Effective mass along ∇y from the ground state's density, in a base-centred orthorhombic lattice with space group C222

In the infinite continuum, H = −∇² + (∇²√ρ)/√ρ has ground state √ρ, where

ρ = 1 − 0.25 C₁ − 0.35 C₂ + 0.5 C₃
C₁ = cos z
C₂ = cos x cos y
C₃ = sin x sin y sin z

The coordinates are the phases of the reciprocal basis vectors, in which ∇² = ∂x² + 0.75∂y² + 1.25∂z². For small k along ∇y the lowest band is φ|k|². Bound φ = m/m*, which is also a mean-field condensate's superfluid fraction at this density.

Bounds are rounded outwards (lower ones down, upper ones up). Percentages come from the printed numbers.

For periodic u, the state √ρ exp(iκ(y + u)) has energy κ²J, where J = ⟨ρ|∇(y + u)|²⟩ is a mean over the cell. The best u is exact to order κ², so φ = min J/0.75. Subdividing the cell proves 0.39 ≤ ρ ≤ 1.61, so φ ≥ 0.39. By Cauchy–Schwarz, any conserved current also gives a lower bound. A uniform one gives φ ≥ 1/⟨1/ρ⟩ ≥ 0.89, and straight streamlines (Leggett) the mean of each line's harmonic mean, φ ≥ 0.93. At fixed y, ρ averages to 1, so no u(y) improves on φ ≤ 1.

Any u has a residual r = ∇·ρ∇(y + u), and correcting it would lower J by exactly ⟨r (−∇·ρ∇)⁻¹ r⟩. Replacing ρ there by its extremes puts the minimum between J − R/0.39 and J − R/1.61, where R = ⟨r (−∇²)⁻¹ r⟩. These ten waves are needed, with −∇²f = tf:

wave | t | mean square
f₁ = cos x sin y | 1.75 | 1/4
f₂ = sin x cos y sin z | 3 | 1/8
f₃ = cos x sin y cos z | 3 | 1/8
f₄ = sin 2y | 3 | 1/2
f₅ = sin 2x sin z | 5.25 | 1/4
f₆ = sin x cos y sin 2z | 6.75 | 1/8
f₇ = cos 2x sin 2y | 7 | 1/4
f₈ = sin 2y cos 2z | 8 | 1/4
f₉ = sin 2x cos 2y sin z | 8.25 | 1/8
f₁₀ = cos 2x sin 2y cos 2z | 12 | 1/8

∇y·∇C₁ = 0, ∇y·∇C₂ = −0.75 f₁ and ∇y·∇C₃ = 0.75 f₂. So u = 0 has r = 0.2625 f₁ + 0.375 f₂ and R = 0.2625²×(1/4)/1.75 + 0.375²×(1/8)/3 ≈ 0.01570, giving 0.946 ≤ φ ≤ 0.987. Next vary u in f₁ and f₂.

−∇·(C₁∇f₁) = (7/4) f₃
−∇·(C₂∇f₁) = (3/8) f₄ + (7/8) f₇
−∇·(C₃∇f₁) = (1/2) f₅ − (7/8) f₉
−∇·(C₁∇f₂) = (17/8) f₆
−∇·(C₂∇f₂) = (13/16) f₅ + (19/16) f₉
−∇·(C₃∇f₂) = (3/16) f₄ − (7/16) f₇ − (1/2) f₈ + (3/4) f₁₀

With coefficients c₁ and c₂, J = 0.75 − 0.13125 c₁ − 0.09375 c₂ + 0.4375 c₁² + 0.375 c₂². Near its minimum, u = 0.15 f₁ + 0.12 f₂ has J ≈ 0.73431 and
r = 0.015 f₂ + 0.065625 f₃ + 0.0084375 f₄ − 0.003375 f₅ + 0.06375 f₆ + 0.0721875 f₇ + 0.03 f₈ + 0.1155 f₉ − 0.045 f₁₀.
Then R ≈ 0.000714 (its largest parts being 28% from f₉, 26% from f₇ and 25% from f₃), so 0.9766 ≤ φ ≤ 0.9785. The best u has the symmetry of ∇y·∇ρ, and all such waves up to a cutoff give:

symmetrized waves in u | J/0.75 ≤ | φ ≥ | φ ≤ | width/(1 − φ) | time
4 with t ≤ 3 | 0.9789 | 0.9769 | 0.9784 | 6.8% | 6 ms
9 with t ≤ 7 | 0.97842 | 0.97736 | 0.97817 | 3.7% | 1 ms
22 with t ≤ 12 | 0.978006 | 0.977921 | 0.977986 | 0.30% | 4 ms
49 with t ≤ 20.75 | 0.9779699 | 0.9779644 | 0.9779686 | 0.019% | 1 ms
108 with t ≤ 34.25 | 0.97796753 | 0.97796709 | 0.97796743 | 0.0015% | 10 ms

So 1.02252894 ≤ m*/m ≤ 1.02252930. Second order in ρ − 1 gives 1 − 0.01570/0.75, which is provably too high, by about 5.0% of 1 − φ. Along ∇x, φ lies in [0.9706, 0.9707], so that direction is heavier. Along ∇z, φ lies in [0.9533, 0.9534], so that direction is heavier.

Changing the modulation gives:

ρ | second order | certified φ
1 − 0.125 C₁ − 0.175 C₂ + 0.25 C₃ | 0.9948 | [0.9947, 0.9948]
1 − 0.35 C₂ + 0.5 C₃ | 0.9791 | [0.9783, 0.9784]
1 − 0.25 C₁ + 0.5 C₃ | 0.9922 | [0.9919, 0.9920]
1 − 0.25 C₁ − 0.35 C₂ | 0.9869 | [0.9864, 0.9865]